A moment bootstrap for the Hubbard model on a chain with four-rings and five sites per cell at n = 1

Spin-½ electrons move on an infinite one-dimensional lattice with sites A, B, C, D and E in each cell. Each cell's bonds, with the far end's cell offset in brackets, are of four types:
  α: A–E
  β: B–C, B–D
  γ: C–E, D–E
  δ: A–A(1)
Coordination numbers are 3 for A and E, and 2 for B, C and D.

  H = −Σ_bonds t T_ij + Σ_sites (U/2) q_i²,

with T_ij = Σ_σ (c†_iσ c_jσ + h.c.) and q_i = n_i − 1. Here t = 1 and U = 10. There is n = 1 electron per site, and e is the ground-state energy per site. Which families of operators raise the lower bound on e most?

Bounds on e are rounded outwards (lower ones down, upper ones up). Gaps and percentages come from the rounded bounds.

For any operators O_a, the matrix ⟨O_a† O_b⟩ is positive semidefinite. The expectation values (moments) of a ground state averaged over the symmetries of H, particle–hole included, obey this. So the least energy of all symmetric moments that do, and that have the given density, is a lower bound, which a sum of squares certifies. Sites are named by position, so B1 is site B of cell 1. The equations of motion
  [c↑(A1), H] = −[c↑(A0) + c↑(E1) + c↑(A2)] + 10(n↓(A1) − ½) c↑(A1),
  [c↑(B0), H] = 10(n↓(B0) − ½) c↑(B0) − [c↑(C0) + c↑(D0)],
  [c↑(C0), H] = −[c↑(B0) + c↑(E0)] + 10(n↓(C0) − ½) c↑(C0)
suggest which O to try.

Positive density matrices on single bonds, kept throughout, give e ≥ −0.9656. At that optimum the amplitudes g = ⟨c†_i↑ c_j↑⟩ around site A have Σg² = 3 × 0.3463² ≈ 0.360, above Pauli's limit ⟨n↑⟩(1 − ⟨n↑⟩) = 0.500 × 0.500 ≈ 0.250. Operators are taken from windows: those of radius 0 to 2, counted in bonds, around the sites A0 B0 C0 D0 E0 A1 hold 6, 9 and 15 sites. Taking as O every c_i and c†_i in the largest window gives −0.8662. That optimum has Σg² = 3 × 0.257² ≈ 0.198. The site is empty, spin up, spin down or doubly occupied with probabilities 0.0355, 0.4645, 0.4645 and 0.0355, for which Cauchy–Schwarz allows 0.4645(√0.0355 + √0.0355)² ≈ 0.066, so no state has these moments. Adding b_iσ = (2n_i,−σ − 1)c_iσ gives −0.4150. With windows of radius 0, 1 and 2 this bound is −0.4824, −0.4173 and −0.4150.

Upper bounds come from trial states. Uncorrelated sites, filled at random so as to minimize just the on-site terms, have energy 0. A Hartree–Fock state in a doubled cell (local spins up to 0.48, hardly any net spin) gives e ≤ −0.2348. Matrix-product states of bond dimension 16, 40 and 100 give e ≤ −0.2809, −0.2963 and −0.3015. A gap is the distance from a lower bound to −0.3015, relative to the energy 0.3015 gained over the uncorrelated sites.

Each round now tries every remaining family and keeps the best. One-site operators fill the window of radius 2, and the others that of radius 1, which has 9 bonds. Here a pair i, j is a bond; a triple i, j, k is any three connected sites; l is two bonds from i; S is the spin. Adjoints and all spin components are included. The 4-site ρ is the density matrix of the sites A0 B0 C0 E0, A0 A1 E1 A2 and B0 C0 D0 E0. A ground state also has ⟨[H, O]⟩ = 0, which is tried for number-conserving O of low degree whose equation needs no new moments. Trials above a size limit were skipped. Each entry is the rise of the rounded lower bound, in percent of the distance 0.1135 from −0.4150 to the upper bound, and 0 stands for anything under 0.05.
family | new moments at first | round 1 | round 2 | round 3 | round 4 | round 5 | round 6
{n_i, n_i², S_i, c†_i c_j} | 184 | 0 | 0 | 0.1 | 0.1 | 0.1 | 0.1
{c_i c_i, c_i c_j} | 62 | 0 | 0 | 0.1 | 0.1 | 0 | 0.1
q_i c_j | 111 | 15.0 | 0.4 | 0.6 | 0.8 | 0.4 | kept
S_i c_j | 133 | 77.3 | kept | kept | kept | kept | kept
c†_i c_j c_j | 108 | 3.3 | 0.3 | 1.0 | 1.1 | kept | kept
S_i S_j | 43 | 0 | 0 | 0 | 0 | 0 | 0
q_i q_j | 22 | 0 | 0 | 0 | 0 | 0 | 0
{c†_i b_j, b†_i b_j} | 254 | 0 | 0 | 0 | 0 | 0 | 0
c†_i c_j c_k | 695 | 10.5 | 4.6 | not tried | not tried | not tried | not tried
q_i c_l | 144 | 3.3 | 0.1 | 0.1 | 0.2 | 0.2 | 0.3
4-site ρ | 930 | 66.4 | 8.1 | kept | kept | kept | kept
⟨[H, O]⟩ = 0 | 0 | 0 | 0.1 | 1.5 | kept | kept | kept
Once 4-site ρ is in, the gain from ⟨[H, O]⟩ = 0 grows from 0.1% to 1.5%. Once 4-site ρ is in, the gain from c†_i c_j c_j grows from 0.3% to 1.0%. Most of what 4-site ρ offered in round 1 is also supplied by S_i c_j. Most of what q_i c_j offered in round 1 is also supplied by S_i c_j.

In the ladder each row adds to those above it. The last columns are some uncertified means at one optimum. Sums and limits use their unrounded values.
added | moments | largest matrix | seconds for this solve alone | lower bound | gap | q_i² on C and D | T_ij on α | T_ij on β | T_ij on γ | S_i·S_j on α | Σg² | its Cauchy–Schwarz limit
bonds only | 28 | 4 | <0.1 | −0.9656 | 220% | 0.139 | 1.385 | 1.385 | 1.385 | −0.646 | 0.360 | 0.120
c_i | 42 | 15 | <0.1 | −0.8662 | 187% | 0.067 | 1.027 | 0.997 | 0.995 | −0.697 | 0.198 | 0.066
b_i | 80 | 30 | <0.1 | −0.4150 | 38% | 0.053 | 0.606 | 0.630 | 0.596 | −0.500 | 0.069 | 0.073
S_i c_j | 213 | 48 | <0.1 | −0.3273 | 8.6% | 0.048 | 0.501 | 0.523 | 0.492 | −0.333 | 0.054 | 0.071
4-site ρ | 1102 | 48 | 1 | −0.3181 | 5.5% | 0.047 | 0.466 | 0.511 | 0.478 | −0.296 | 0.053 | 0.069
⟨[H, O]⟩ = 0 | 1102 | 48 | 2 | −0.3164 | 4.9% | 0.046 | 0.434 | 0.512 | 0.472 | −0.296 | 0.054 | 0.072
c†_i c_j c_j | 1208 | 66 | 2 | −0.3152 | 4.5% | 0.046 | 0.430 | 0.512 | 0.472 | −0.294 | 0.053 | 0.071
q_i c_j | 1346 | 84 | 2 | −0.3147 | 4.4% | 0.046 | 0.430 | 0.512 | 0.472 | −0.296 | 0.051 | 0.070
q_i c_l | 1585 | 104 | 3 | −0.3144 | 4.3% | 0.046 | 0.428 | 0.512 | 0.472 | −0.294 | 0.051 | 0.070
A spin with three neighbours has Σ_j S_i·S_j ≥ −1.25. In the row 'b_i', site A holds a spin with probability 0.921, which allows −1.151, yet the sum is −1.498. The later rows respect this to 0.01 at that site.

From the bound −0.3144 after round 6, leaving out S_i c_j costs 0.0119; c_i costs 0.0094; b_i costs 0.0092; 4-site ρ costs 0.0075; ⟨[H, O]⟩ = 0 costs 0.0012; c†_i c_j c_j costs 0.0008; q_i c_j costs 0.0006; q_i c_l costs 0.0003.

The gap 0.0129 of the best bound splits among the terms of H by the difference of their uncertified means:
term | coefficient per site | mean in the bound | in the best trial state | part of the gap
q_i² on A | 1 | 0.0756 | 0.0633 | −0.0123
q_i² on B | 1 | 0.0476 | 0.0471 | −0.0005
q_i² on C and D | 2 | 0.0457 | 0.0459 | 0.0004
q_i² on E | 1 | 0.0631 | 0.0615 | −0.0016
T_ij on α bonds | −0.2 | 0.4285 | 0.3787 | 0.0100
T_ij on β bonds | −0.4 | 0.5122 | 0.5106 | 0.0006
T_ij on γ bonds | −0.4 | 0.4716 | 0.4784 | −0.0027
T_ij on δ bonds | −0.2 | 0.5638 | 0.4690 | 0.0190

Result: −0.3144 ≤ e ≤ −0.3015, a gap of 4.3%. The best mean-field energy found, −0.2348, is too high by 0.0667 to 0.0796.